An exciton moving across a magnetic field

An electron and a hole with mass ratio m_h/m_e = 1 have pseudomomentum K = 1 across a field B = 2, which puts their guiding centres K/B = 0.5 apart. In units with reduced mass and Coulomb coupling 1, their relative motion has H = ½p² + ½(x − 0.5)² + ½y² − 1/r. Enclose E, the lowest level with odd parity under y → −y and odd parity under z → −z, in the 3D continuum.

Bounds, including intermediate ones, are rounded outwards (lower ones down, upper ones up). Gaps and percentages come from the printed numbers.

Expanded, H = H₀ − 1/r with H₀ = ½p² + ½ρ² − ½x + 0.125, where ρ² = x² + y². Its normal modes have Ω = 1 along x; Ω = 1 along y, with one quantum of 1 for the odd parity, and motion along z is free. So its spectrum in the sector starts at E₀ = 2.

Dropping the harmonic terms leaves the Coulomb level n = 3, so E ≥ −1/18. Giving 0.11p² to the attraction puts its level n = 3 at −(1/18)/0.22. Then H₀ − 0.11p² starts at 2·√0.78 ≥ 1.7663. Together, E ≥ 1.5137. From above, the trial function r² e^(−λr) with nℓ, abs(m) = 3d, 1 has ⟨H⟩ = 0.5λ² − (1/3)λ + 0.125 + 4/λ², and λ = 1.8 gives E ≤ 2.3796.

To prove E ≥ ε, show that H − ε has no negative eigenvalue. For a share t of the kinetic energy, write H − ε = [t(p² + λ²)/2 − 1/r] + W. The bracket is diagonal in the Sturmians, which are Coulomb functions with the common exponent λ and ⟨1/r⟩ = 1. Its entries are tλn − 1, with n = radial nodes + ℓ + 1, so only the first few are negative. If W ≥ 0, then W ≥ WP(PWP)⁻¹PW for any projector P (Aronszajn), and with P on a few Sturmians that leaves a finite matrix. For one function φ, with w = ⟨s, Wφ⟩ on each Sturmian s, the determinant changes sign, so that one negative eigenvalue is lifted, if ⟨φ, Wφ⟩ + Σw²/(tλn − 1) < 0. Sturmians left out of a table have w = 0.

Take t = 0.14, λ = 2 and ε = 1.57. Then H₀ − 0.07p² starts at 2·√0.86 ≥ 1.8547. That is at least ε + tλ²/2 = 1.85, so W ≥ 0. For the single Sturmian φ with nℓ, abs(m) = 3d, 1,
  Wφ = [5.16/r − 3.445 + ½ρ² − ½x]φ.
The table has each operator's element between s and φ at λ = 1. By scaling, w is their sum with the weights −3.445/2 = −1.7225, 0.5/2³ = 0.0625 and −0.5/2² = −0.125, plus 5.16 for s = φ.
s (nℓ, abs(m)) | overlap | ρ² | x | w | tλn − 1 | w²/(tλn − 1)
3d, 1 | 3 | 24 | 0 | 1.493 | −0.16 | −13.93
4d, 1 | −√6/2 | −12√6 | 0 | 0.2725 | 0.12 | 0.6188
4f, 2 | 0 | 0 | −2√6 | 0.6124 | 0.12 | 3.125
5d, 1 | 0 | 24√21/7 | 0 | 0.9820 | 0.4 | 2.411
5f, 2 | 0 | 0 | √3 | −0.2165 | 0.4 | 0.1172
5g, 1 | 0 | −30√14/7 | 0 | −1.002 | 0.4 | 2.510
6d, 1 | 0 | −6√14/7 | 0 | −0.2004 | 0.68 | 0.05906
6g, 1 | 0 | 6√35/7 | 0 | 0.3169 | 0.68 | 0.1477
The last column and ⟨φ, Wφ⟩ = 1.493 add up to −3.4 < 0. That lifts the bracket's only negative entry, so E ≥ 1.57.

Now P takes all Sturmians with n ≤ N. The upper bound is Rayleigh–Ritz's in the same shells, with its own λ, and both are checked in interval arithmetic.
N | functions | λ | t | lower | upper | gap/binding | seconds, given λ
3 | 1 | 2 | 0.14 | 1.57 | 2.38 | 3.4 | 0.02
4 | 3 | 2.5 | 0.096 | 1.59 | 2.18 | 2.5 | 0.02
5 | 7 | 2 | 0.12 | 1.63 | 1.97 | 1.4 | 0.02
7 | 22 | 2 | 0.104 | 1.682 | 1.844 | 0.68 | 0.02
9 | 50 | 2.5 | 0.068 | 1.713 | 1.799 | 0.36 | 0.02
12 | 125 | 2.5 | 0.062 | 1.737 | 1.775 | 0.16 | 0.07
16 | 308 | 2.5 | 0.059 | 1.7542 | 1.7647 | 0.044 | 0.3
19 | 525 | 3 | 0.043 | 1.7584 | 1.7625 | 0.017 | 1
The binding energy obeys 0.2375 ≤ E₀ − E ≤ 0.2416, and relative gaps use its lower end. The earlier lower bounds fall short of the best upper one by 765% (free atom), 105% (shared kinetic energy) and 81% (one-function projection).

Keeping only the lowest angular momenta, at N = 16 and the same λ, with t searched afresh:
max ℓ | its weight in ψ at N = 19 (uncertified) | lower | upper
2 | 0.4993 | 1.56 | 2.24
3 | 0.0501 | 1.61 | 2.11
4 | 0.2482 | 1.65 | 1.93
5 | 0.0297 | 1.667 | 1.89
6 | 0.0970 | 1.696 | 1.832

The best Ritz function's moments (uncertified), with the first trial's in brackets, are ⟨1/r⟩ ≈ 0.367 (0.600), ⟨x²⟩ ≈ 0.713 (0.617), ⟨y²⟩ ≈ 1.46 (1.85), ⟨z²⟩ ≈ 9.56 (1.85) and ⟨x⟩ ≈ 0.473 (0).

Other levels, bounded the same way:
sector | level | lower | upper | level − E ≥ | ≤
even in y, even in z | 1 | 0.04264 | 0.04265 | −1.71986 | −1.71575
even in y, odd in z | 1 | 0.7129 | 0.7154 | −1.0496 | −1.0430
odd in y, even in z | 1 | 1.42692 | 1.42699 | −0.33558 | −0.33141

Varying K/B, which leaves E₀ the same:
K/B | binding at least | at most
0.05 | 0.2422 | 0.2514
0.3 | 0.2397 | 0.2492
0.5 | 0.2375 | 0.2416